Cutting planes from counting electrons and coupling spins: 7 electrons in 6 orbitals of Mn(CN)₄²⁻ with its Mn–C2, Mn–C4, Mn–C6 and Mn–C8 bonds stretched to 4.95 Å

Mn(CN)₄²⁻, tetrahedral at the metal, with its Mn–C2, Mn–C4, Mn–C6 and Mn–C8 bonds stretched from 1.99 to 4.95 Å. Bond lengths in Å: C2–N3 1.17. We keep 7 electrons in 6 localized ROHF/6-31G orbitals of the doublet, and freeze the other 72. Filled in the mean field: 1 = sp(C2), 2 = π′(C2–N3), 3 = π(C2–N3). Half filled: 4 = d(Mn). Empty: 5 = π*′(C2–N3), 6 = π*(C2–N3).

H = Σ h_pq E_pq + ½ Σ (pq|rs)(E_pq E_rs − δ_qr E_ps), where E_pq = a_p†a_q + b_p†b_q, and a and b annihilate up and down electrons. Our bounds are for this finite model, defined by these rounded integrals, with h_pq = h_qp, (pq|rs) = (qp|rs) = (rs|pq) and all others zero. All energies are in millihartree.
h11 = −2332, h22 = −2433, h33 = −2433, h44 = −1347, h55 = −2161, h66 = −2161, h14 = 1, h25 = −58, h36 = −58
(11|11) = 558, (11|22) = 364, (11|33) = 364, (11|44) = 129, (11|55) = 435, (11|66) = 435, (22|22) = 513, (22|33) = 471, (22|44) = 94, (22|55) = 512, (22|66) = 475, (33|33) = 513, (33|44) = 94, (33|55) = 475, (33|66) = 512, (44|44) = 885, (44|55) = 99, (44|66) = 99, (55|55) = 549, (55|66) = 505, (66|66) = 549
(12|12) = 27, (13|13) = 27, (15|15) = 56, (16|16) = 56, (23|23) = 21, (25|25) = 152, (26|26) = 15, (35|35) = 15, (36|36) = 152, (56|56) = 22
(11|25) = 113, (11|36) = 113, (22|25) = −53, (22|36) = −45, (33|25) = −45, (33|36) = −53, (44|14) = −1, (44|25) = 10, (44|36) = 10, (55|25) = −8, (55|36) = −10, (66|25) = −10, (66|36) = −8
(12|15) = 38, (13|16) = 38, (23|26) = −4, (23|35) = −4, (23|56) = 18, (25|36) = 122, (26|35) = 15, (26|56) = 1, (35|56) = 1

How far can a lower bound on the energy E of the lowest doublet be raised by linear inequalities that can be derived by hand, with no new matrix conditions? The variational 2-RDM (two-electron reduced density matrix) lower bound, or bootstrap, is a semidefinite program. Its unknowns are the one- and two-body moments (expectation values), and it minimizes ⟨H⟩ under conditions that the true state meets. The moments that it finds, the minimizer, need not be those of any state. They can be taken real, and averaged over spin rotations and the changes of orbitals' signs that leave H unchanged. For an open shell, averaging over rotations makes the program smaller but the bound weaker. We start with the sum rules ⟨N⟩ = 7, ⟨E_pq N⟩ = 7⟨E_pq⟩ and ⟨S²⟩ = ¾, and with ⟨O†O⟩ ≥ 0 for every O that removes two electrons (the P condition), adds two (Q) or moves one (G). At each step we try several further conditions, and keep the cheapest that gains at least nine tenths as much as the best.

For orbital 1, say, n1 = E11, m1 = 2 − n1, q1 = n1 − 1, S1 is its spin, and z1, s1 and d1 project on zero, single and double occupation. A configuration lists the number of electrons in each orbital. The upper bound comes from a trial state, here the lowest doublet eigenvector, at −8961.713. Its main configurations, with their weights rounded down, are 222100 93.5%, 211111 2.3%, 202120 1.7%, 220102 1.7%, 022120 0.20%, 022102 0.20%. Numbers are computed in floating point unless they are called proved. Proved bounds are rounded outwards. Unproved energies and gains can be off by 1 in their last digit, as we round them so that they add up. Working uses the printed numbers, an expectation value given without working uses the unrounded moments, and a 0 may be a small number rounded.

Step 1. P, Q and G give −8968.031, which leaves a gap of 6.318. We show a few of the moments, rounded, in units of 10⁻⁴. We mostly pick ones that differ a lot from the trial state's, or that a test below depends on.
moment | meaning | trial state | minimizer
d6 | π*(C2–N3) doubly occupied | 214 | 267
q4 | excess electrons in d(Mn) | 0 | 144
s4 | d(Mn) singly occupied | 10000 | 9856
q4n5 | excess electrons in d(Mn) times electrons in π*′(C2–N3) | 0 | 304
S2·S4 | spin correlation of π′(C2–N3) and d(Mn) | 0 | 44
S2·S6 | spin correlation of π′(C2–N3) and π*(C2–N3) | 49 | 84
E52E63 | electrons from π′(C2–N3) to π*′(C2–N3) and from π(C2–N3) to π*(C2–N3) | −2916 | −3200
Against the trial state, the minimizer changes the terms of H that move no electrons by +8.93. Among the others, it saves most on moving two electrons from π′(C2–N3) and π(C2–N3) to π*′(C2–N3) and π*(C2–N3) (−7.64), then a pair from sp(C2) to π*′(C2–N3) (−3.37), then a pair from sp(C2) to π*(C2–N3) (−3.37).

To find the numbered tests, we scan thousands of simple inequalities at the minimizer, and pick a few that it breaks, favouring short ones with a large estimated gain. For contrast, we sometimes add one that it meets.

(1) Let T = S1 + S2 + S5, the spin of sp(C2), π′(C2–N3) and π*′(C2–N3), and X = s2 − s1 − s5. If just 2 is singly occupied, X = 1 and a spin is left over, so T² ≥ ¾. Otherwise X ≤ 0. So T² ≥ ¾X.
⟨T² − ¾X⟩ = ⟨(3/2) s1 + (3/2) s5 + 2 S1·S2 + 2 S1·S5 + 2 S2·S5⟩ = (3/2)(6) + (3/2)(213) + 2(−14) + 2(11) + 2(−153) = 16.5, so it holds. The trial state gives 47.

(2) The spin of π′(C2–N3) can couple to π*(C2–N3) only while that holds one electron, and S2·S6 is −¾ in a singlet and ¼ in a triplet. So S2·S6 ≤ ¼ s6.
⟨¼ s6 − S2·S6⟩ = ¼(213) − 84 ≈ −31, which is impossible. The trial state gives 10.3. Mixing in 31/41.3 ≈ 75% of the trial state would repair it, so alone it can close at most that much of the gap.

(3) An odd number of electrons in π*′(C2–N3) and π*(C2–N3) leaves a net spin. With Y = 2 q4 − n5 − n6 + 1 and T = S5 + S6, Y + 2Tz is odd, so its square is at least 1, and averaging over rotations gives 3Y² + 4T² ≥ 3.
⟨Y²⟩ = ⟨5 + 4 q4 − n5 − n6 − 4 s4 + 2 d5 + 2 d6 − 4 q4n5 − 4 q4n6 + 2 n5n6⟩ = 50000 + 4(144) − 748 − 748 − 4(9856) + 2(267) + 2(267) − 4(304) − 4(304) + 2(416) = 9124
⟨T²⟩ = ⟨¾ s5 + ¾ s6 + 2 S5·S6⟩ = ¾(213) + ¾(213) + 2(−107) = 105.5
⟨3Y² + 4T² − 3⟩ = 3(9124) + 4(105.5) − 30000 = −2206, which is impossible. The trial state gives 1262. So alone it can close at most 2206/3468 ≈ 64% of the gap.

(4) Let T = S1 + S4, the spin of sp(C2) and d(Mn), and R = S − T. They must couple to spin ½, so T·S = ½(S² + T² − R²) is 0 if T² = 0, and otherwise has these ranges: T² = ¾, −¼ to ¾; T² = 2, −½ to 1. So T² − T·S ≥ 0.
⟨T·R⟩ = ⟨S1·S2 + S1·S3 + S1·S5 + S1·S6 + S2·S4 + S3·S4 + S4·S5 + S4·S6⟩ = −14 + (−14) + 11 + 11 + 44 + 44 + (−18) + (−18) = 46
With T·S = T² + T·R, ⟨T² − T·S⟩ = ⟨−T·R⟩ = −46, which is impossible. The trial state gives 0.

A triangle inequality says that the probabilities of an occupation pattern on three spin orbitals and of its opposite have a nonnegative sum.
A condition's cost is its number of Lagrange multipliers: one for an equation or inequality, and r(r + 1)/2 for each spin block with r rows, which makes 2034 for P, Q and G. Its gain is the rise in the bound when we add it and solve again.
condition | cost | gain
(2) alone | 1 | 0.068
(3) alone | 1 | 0.172
(4) alone | 1 | 0.245
(2), (3) and (4) | 3 | 0.450
(4) for every choice of orbitals | 15 | 0.245
(2) for every choice of orbitals | 30 | 0.218
(1) for every choice of orbitals | 60 | 0.000
(3) for every choice of orbitals | 60 | 0.172
all triangle inequalities | 440 | 0.269
We keep (2), (3) and (4), and the gap falls to 5.868.

Step 2.
moment | meaning | trial state | minimizer
q4 | excess electrons in d(Mn) | 0 | 122
s4 | d(Mn) singly occupied | 10000 | 9878
m1m3 | holes in sp(C2) times holes in π(C2–N3) | 5 | 289
m3n6 | holes in π(C2–N3) times electrons in π*(C2–N3) | 993 | 1164
E52E63 | electrons from π′(C2–N3) to π*′(C2–N3) and from π(C2–N3) to π*(C2–N3) | −2916 | −3189

(5) X = n6 − m3, the electrons in π(C2–N3) and π*(C2–N3) less 2, takes integer values, so X² ≥ X.
⟨X⟩ = ⟨n6 − m3⟩ = 750 − 691 = 59
⟨X²⟩ = ⟨m3 + n6 + 2 z3 + 2 d6 − 2 m3n6⟩ = 691 + 750 + 2(206) + 2(251) − 2(1164) = 27
⟨½X(X − 1)⟩ = ½(27) − ½(59) = −16, which is impossible. The trial state gives 33. So alone it can close at most 16/49 ≈ 33% of the gap.

(6) An odd number of electrons in sp(C2) and d(Mn) leaves a net spin. With Y = m1 + 2 m3 − q4 − 2 n6 and T = S1 − S4, Y + 2Tz is odd, so 3Y² + 4T² ≥ 3.
⟨Y²⟩ = ⟨1 + m1 + 4 m3 + 4 n6 + 2 z1 + 8 z3 − s4 + 8 d6 + 4 m1m3 − 2 m1q4 − 4 m1n6 − 4 m3q4 − 8 m3n6 + 4 q4n6⟩ = 10000 + 236 + 4(691) + 4(750) + 2(113) + 8(206) − 9878 + 8(251) + 4(289) − 2(236) − 4(396) − 4(160) − 8(1164) + 4(214) = 8
⟨T²⟩ = ⟨¾ s1 + ¾ s4 − 2 S1·S4⟩ = ¾(10) + ¾(9878) − 2(0) = 7416
⟨3Y² + 4T² − 3⟩ = 3(8) + 4(7416) − 30000 = −312, which is impossible. The trial state gives 796. So alone it can close at most 312/1108 ≈ 28% of the gap.

(7) An orbital that is empty or doubly occupied acts as a spin ½ (Anderson's pseudospin), which adding a pair flips. W = ¼[(n1 − 1)(n3 − 1) + (E13² + E31²)] is a product of the pseudospins of sp(C2) and π(C2–N3). It is ¼ or −¾ if neither is singly occupied, and otherwise 0. So W ≤ ¼(1 − s3).
⟨¼(1 − s3) − W⟩ = ⟨¼ m1 + ½ z3 − ¼ m1m3 − ½ E31²⟩ = ¼(236) + ½(206) − ¼(289) − ½(207) = −13.75, which is impossible. The trial state gives 49. So alone it can close at most 13.75/62.75 ≈ 22% of the gap.

condition | cost | gain
(5) alone | 1 | 0.049
(6) alone | 1 | 0.082
(7) alone | 1 | 0.025
(5), (6) and (7) | 3 | 0.109
(5) for every choice of orbitals | 15 | 0.094
(7) for every choice of orbitals | 30 | 0.035
(1) for every choice of orbitals | 60 | 0.000
all triangle inequalities | 440 | 0.117
We keep (5), (6) and (7), and the gap falls to 5.759.

Step 3.
moment | meaning | trial state | minimizer
q4 | excess electrons in d(Mn) | 0 | 113
s4 | d(Mn) singly occupied | 10000 | 9887
z1 | sp(C2) empty | 45 | 105
S1·S5 | spin correlation of sp(C2) and π*′(C2–N3) | 0 | 19
E52E63 | electrons from π′(C2–N3) to π*′(C2–N3) and from π(C2–N3) to π*(C2–N3) | −2916 | −3155

(8) W = S1·S3 − 2 S1·S5 vanishes unless sp(C2) has an unpaired electron. If only orbital 3 has one too, W ≥ −¾, and if only 5 has, W ≥ −½. If both have, W is −¼ in the quartet and ¼ ± ½√7 in the doublets. So, rounding down, W ≥ −(9/8) s1.
⟨(9/8) s1 + S1·S3 − 2 S1·S5⟩ = (9/8)(9) + (−15) − 2(19) ≈ −43, which is impossible. The trial state gives 0.

(9) The spin of sp(C2) can't pair fully with π′(C2–N3) and π(C2–N3) at once. They have spin j ≤ 1, and its product with a spin ½ is at least −(j + 1)/2. So S1·(S2 + S3) ≥ −s1.
⟨s1 + S1·S2 + S1·S3⟩ = 9 + (−12) + (−15) = −18, which is impossible. The trial state gives 0.

(10) The spin of π*(C2–N3) can couple to sp(C2) only while that holds one electron. So S1·S6 ≤ ¼ s1.
⟨¼ s1 − S1·S6⟩ = ¼(9) − 19 = −16.75, which is impossible. The trial state gives 0.

condition | cost | gain
(8) alone | 1 | 0.090
(9) alone | 1 | 0.034
(10) alone | 1 | 0.058
(10) for every choice of orbitals | 30 | 0.216
(9) for every choice of orbitals | 60 | 0.034
(1) for every choice of orbitals | 60 | 0.000
(8) for every choice of orbitals | 120 | 0.213
all triangle inequalities | 440 | 0.118
We keep (10) for every choice of orbitals, and the gap falls to 5.543.

Step 4.
moment | meaning | trial state | minimizer
d5 | π*′(C2–N3) doubly occupied | 214 | 251
q4 | excess electrons in d(Mn) | 0 | 101
s4 | d(Mn) singly occupied | 10000 | 9899
m1q4 | holes in sp(C2) times excess electrons in d(Mn) | 0 | 200
E52E63 | electrons from π′(C2–N3) to π*′(C2–N3) and from π(C2–N3) to π*(C2–N3) | −2916 | −3160
Against the trial state, the minimizer changes the terms of H that move no electrons by +7.50. Among the others, it saves most on moving two electrons from π′(C2–N3) and π(C2–N3) to π*′(C2–N3) and π*(C2–N3) (−5.71), then a pair from π(C2–N3) to π*(C2–N3) (−2.93), then a pair from sp(C2) to π*′(C2–N3) (−2.62).

(11) W = 3 S2·S5 − 5 S3·S5 vanishes unless π*′(C2–N3) has an unpaired electron. If only orbital 2 has one too, W ≥ −9/4, and if only 3 has, W ≥ −5/4. If both have, W is −½ in the quartet and −3 or 4 in the doublets. So W ≥ −3 s5.
⟨3 s5 + 3 S2·S5 − 5 S3·S5⟩ = 3(232) + 3(−157) − 5(58) = −65, which is impossible. The trial state gives 2.8.

(12) An odd number of electrons in sp(C2) and π(C2–N3) leaves a net spin. With Y = m1 + m3 − 2 q4 − 1 and T = S1 − S3, Y + 2Tz is odd, so 3Y² + 4T² ≥ 3.
⟨Y²⟩ = ⟨5 − m1 − m3 + 4 q4 + 2 z1 + 2 z3 − 4 s4 + 2 m1m3 − 4 m1q4 − 4 m3q4⟩ = 50000 − 200 − 698 + 4(101) + 2(100) + 2(223) − 4(9899) + 2(241) − 4(200) − 4(152) = 9630
⟨T²⟩ = ⟨¾ s1 + ¾ s3 − 2 S1·S3⟩ = ¾(0) + ¾(252) − 2(0) = 189
⟨3Y² + 4T² − 3⟩ = 3(9630) + 4(189) − 30000 = −354, which is impossible. The trial state gives 27.1.

condition | cost | gain
(11) alone | 1 | 0.042
(12) alone | 1 | 0.033
(12) for every choice of orbitals | 60 | 0.119
(11) for every choice of orbitals | 120 | 0.096
(8) for every choice of orbitals | 120 | 0.033
all triangle inequalities | 440 | 0.000
The last addition has cut the gain of all triangle inequalities from 0.118 to 0.000. We keep (12) for every choice of orbitals, and the gap falls to 5.424.

Step 5.
moment | meaning | trial state | minimizer
d6 | π*(C2–N3) doubly occupied | 214 | 259
q4 | excess electrons in d(Mn) | 0 | 99
s4 | d(Mn) singly occupied | 10000 | 9901
S2·S6 | spin correlation of π′(C2–N3) and π*(C2–N3) | 49 | 57
E52E63 | electrons from π′(C2–N3) to π*′(C2–N3) and from π(C2–N3) to π*(C2–N3) | −2916 | −3141

(13) W = 3 S3·S6 − 5 S2·S6 vanishes unless π*(C2–N3) has an unpaired electron. If only orbital 3 has one too, W ≥ −9/4, and if only 2 has, W ≥ −5/4. If both have, W is −½ in the quartet and −3 or 4 in the doublets. So W ≥ −3 s6.
⟨3 s6 + 3 S3·S6 − 5 S2·S6⟩ = 3(230) + 3(−158) − 5(57) = −69, which is impossible. The trial state gives 2.8.

condition | cost | gain
(13) alone | 1 | 0.058
(11) alone | 1 | 0.058
(13) for every choice of orbitals | 120 | 0.124
(11) for every choice of orbitals | 120 | 0.124
We keep (13) for every choice of orbitals, and the gap falls to 5.300.

Erdahl's T1 condition is ⟨O†O + OO†⟩ ≥ 0 for any sum O of products of three annihilators. The three-body terms cancel. T2 is like T1, but for products of a creator followed by two annihilators. T2′ extends T2 by letting each of its two squares add its own single annihilators, on any of the same orbitals, to O.
These five additions cost 216, and close 16% of the gap. Leaving out each addition in turn would lose 0.253, 0.157, 0.099, 0.147 and 0.124. For comparison, P, Q and G would leave 2.611 with all of T1 at a cost of 2695, or 0.811 with all of T2′ at a cost of 30201. On top of all of T2′, our inequalities would add next to nothing.

For the member of the multiplet with Sz = S, which S₊ annihilates, instead of the average over rotations, P, Q and G alone would cost 5772 and leave an energy gap of 5.480.

For the conditions that we kept, the Lagrange multipliers write H as a constant plus terms with nonnegative expectation values (a sum-of-squares certificate, too long to print). Rounding them and the trial state, checking in exact arithmetic and rounding the result outwards proves −8967.013 ≤ E ≤ −8961.712.
Evaluating the certificate in the trial state shows where the remaining gap is, rounded so as to add up: 0.321 in P, 0.791 in Q, 3.634 in G, 0.535 in (5), (6) and (7), 0.012 in (12) for every choice of orbitals and 0.007 in (13) for every choice of orbitals. The other conditions have under 0.001 each.